Replacing the long-range repulsion in a C₁₂H₁₂ hydrocarbon with one square by a short-range lower bound

The molecule is C₁₂H₁₂, with the SMILES C=CC(C=C)=CC(=C)C1=CC=C1. Its 12 carbons, numbered in that order, have one π orbital each, and the 12 bonds are 1–2–3–4–5, 6–7–8, 9–10–11–12, 3–6, 7–9 and 9–12. The Hamiltonian is H = −Σ tᵢⱼhᵢⱼ + U Σ nᵢ↑nᵢ↓ + Σ Vᵢⱼ(nᵢ − 1)(nⱼ − 1), where hᵢⱼ = Σσ (c†ᵢσ cⱼσ + h.c.) hops along a bond. The hopping tᵢⱼ is 2.6 eV on 1–2, 3–6, 4–5 and 7–8, 2.2 eV on 2–3, 3–4, 6–7 and 7–9, and 2.4 eV on the other bonds, with U = 11.13 eV. The geometry is idealized as flat, with bonds of 1.4 Å, regular rings, radial bonds from the rings and 120° angles in the chains; 1–2–3–4, 6–3–4–5, 2–3–6–7, 3–6–7–9 and 6–7–9–10 are trans. The last sum has each pair of atoms once. At r Å apart, Vᵢⱼ is the Mataga–Nishimoto form U/(1 + Ur/14.4) rounded to 0.01 eV, which at the shortest distances gives 5.35 eV at 1.40 Å, 4.40 eV at 1.98 Å and 3.87 eV at 2.425 Å.

E₀ is the lowest energy of this finite Pariser–Parr–Pople model with 12 π electrons. How much of the repulsion can a short-range model keep, while staying below it as an operator?

Bounds are rounded outwards (lower ones down, upper ones up), and the uniform repulsion W is rounded down. Errors come from the printed numbers.

Up to one-body terms the repulsion is ½Σᵢⱼ Vᵢⱼnᵢnⱼ, with Vᵢᵢ = U. Some of its rows are:
atom 1: 11.13, 5.35, 3.87, 2.88, 2.62, 3.52, 2.62, 2.27, 2.27, 1.86, 1.83, 2.21
atom 2: 5.35, 11.13, 5.35, 3.87, 3.52, 3.87, 2.88, 2.62, 2.34, 1.92, 1.82, 2.16
atom 3: 3.87, 5.35, 11.13, 5.35, 3.87, 5.35, 3.87, 3.52, 2.88, 2.29, 2.09, 2.49
atom 4: 2.88, 3.87, 5.35, 11.13, 5.35, 3.87, 3.52, 3.87, 2.62, 2.19, 1.93, 2.19
atom 5: 2.62, 3.52, 3.87, 5.35, 11.13, 2.88, 2.62, 2.88, 2.09, 1.81, 1.62, 1.81
atom 6: 3.52, 3.87, 5.35, 3.87, 2.88, 11.13, 5.35, 3.87, 3.87, 2.83, 2.59, 3.28

Put xᵢ = nᵢ − 1, so that Σxᵢ = 0; all eigenvalues below are on such neutral vectors. If V − W is positive semidefinite on them, dropping ½x·(V − W)x can only lower the energy. This is Onsager's argument, and it leaves the repulsion W and a one-body potential. The simpler model's ground state, tried in the full H, also gives an upper bound. A uniform on-site W can be as large as V's least eigenvalue, 4.533 eV, whose charge pattern is (0.09, −0.18, 0.34, −0.16, 0.07, −0.36, 0.50, −0.17, −0.48, 0.26, −0.20, 0.27). With W = 4.53 eV, the dropped term's mean in H's numerical ground state is spread over V's eigenvectors as follows.

eigenvalue v | ⟨x²⟩ along it | ½(v − 4.53)⟨x²⟩
4.533 | 0.4903 | 0.001
4.702 | 0.4796 | 0.041
5.133 | 0.4089 | 0.123
5.553 | 0.4858 | 0.248
6.025 | 0.3808 | 0.285
6.459 | 0.2671 | 0.258
6.789 | 0.2763 | 0.312
7.611 | 0.1810 | 0.279
10.011 | 0.0956 | 0.262
11.003 | 0.0712 | 0.230
17.881 | 0.0260 | 0.174

A small semidefinite program then chooses, for each of three ranges, a W that is positive semidefinite on neutral vectors and makes that mean nearly least, and V − W ⪰ 0 is checked exactly after rounding. The longest-ranged W is not shown. The table has each entry where some W isn't 0.

atom or pair | V | W on-site | W up to one bond
1 | 11.13 | 6.82 | 7.53
2 | 11.13 | 3.76 | 6.82
3 | 11.13 | 4.25 | 5.99
4 | 11.13 | 4.45 | 5.20
5 | 11.13 | 6.56 | 6.58
6 | 11.13 | 4.85 | 5.76
7 | 11.13 | 3.52 | 6.53
8 | 11.13 | 6.52 | 6.68
9 | 11.13 | 4.24 | 4.96
10 | 11.13 | 4.76 | 6.73
11 | 11.13 | 4.68 | 7.93
12 | 11.13 | 5.07 | 5.85
1–2 | 5.35 | 0 | 1.59
2–3 | 5.35 | 0 | 0.90
3–4 | 5.35 | 0 | 0.78
3–6 | 5.35 | 0 | 0.54
4–5 | 5.35 | 0 | 0.34
6–7 | 5.35 | 0 | 0.89
7–8 | 5.35 | 0 | 1.15
7–9 | 5.35 | 0 | 0.78
9–10 | 5.35 | 0 | 0.28
9–12 | 5.35 | 0 | −0.08
10–11 | 5.35 | 0 | 1.74
11–12 | 5.35 | 0 | 1.32

Each interacting model's energy is certified by Barta's inequality in Lieb's cone of spin-reflection-positive states, in about 5.1 s. The best determinant found, which breaks spin symmetry with |n↑ − n↓| up to 0.71, gives −18.767 eV, which is 2.491 eV above the last row's upper bound. Errors are measured from that bound, as shares of this correlation energy.

W | largest eigenvalue of V − W | dropped term's mean in H's state | Σ⟨nᵢ↑nᵢ↓⟩ in the simpler model | E₀ ≥ | E₀ ≤ | lower bound's error
none (Hartree) | 17.88 | 9.376 | degenerate | −34.192 | – | 519%
uniform on-site | 13.35 | 2.213 | 1.85 | −23.742 | −20.937 | 100%
on-site | 13.12 | 1.647 | 1.77 | −23.110 | −21.011 | 74%
up to one bond | 10.05 | 0.633 | 1.66 | −21.936 | −21.207 | 27%
up to two bonds | 6.79 | 0.446 | 1.63 | −21.728 | −21.232 | 19%
all of V | 0.00 | 0.000 | 1.58 | −21.259 | −21.258 | –

Cutting V off in the fluctuations x, while keeping the one-body potential, isn't safe. Taking U alone or U and the bonds' Vᵢⱼ as W leaves least eigenvalues of −6.60 and −8.47 eV in V − W, and gives energies of about −14.890 and −21.290 eV, the first of which is above E₀.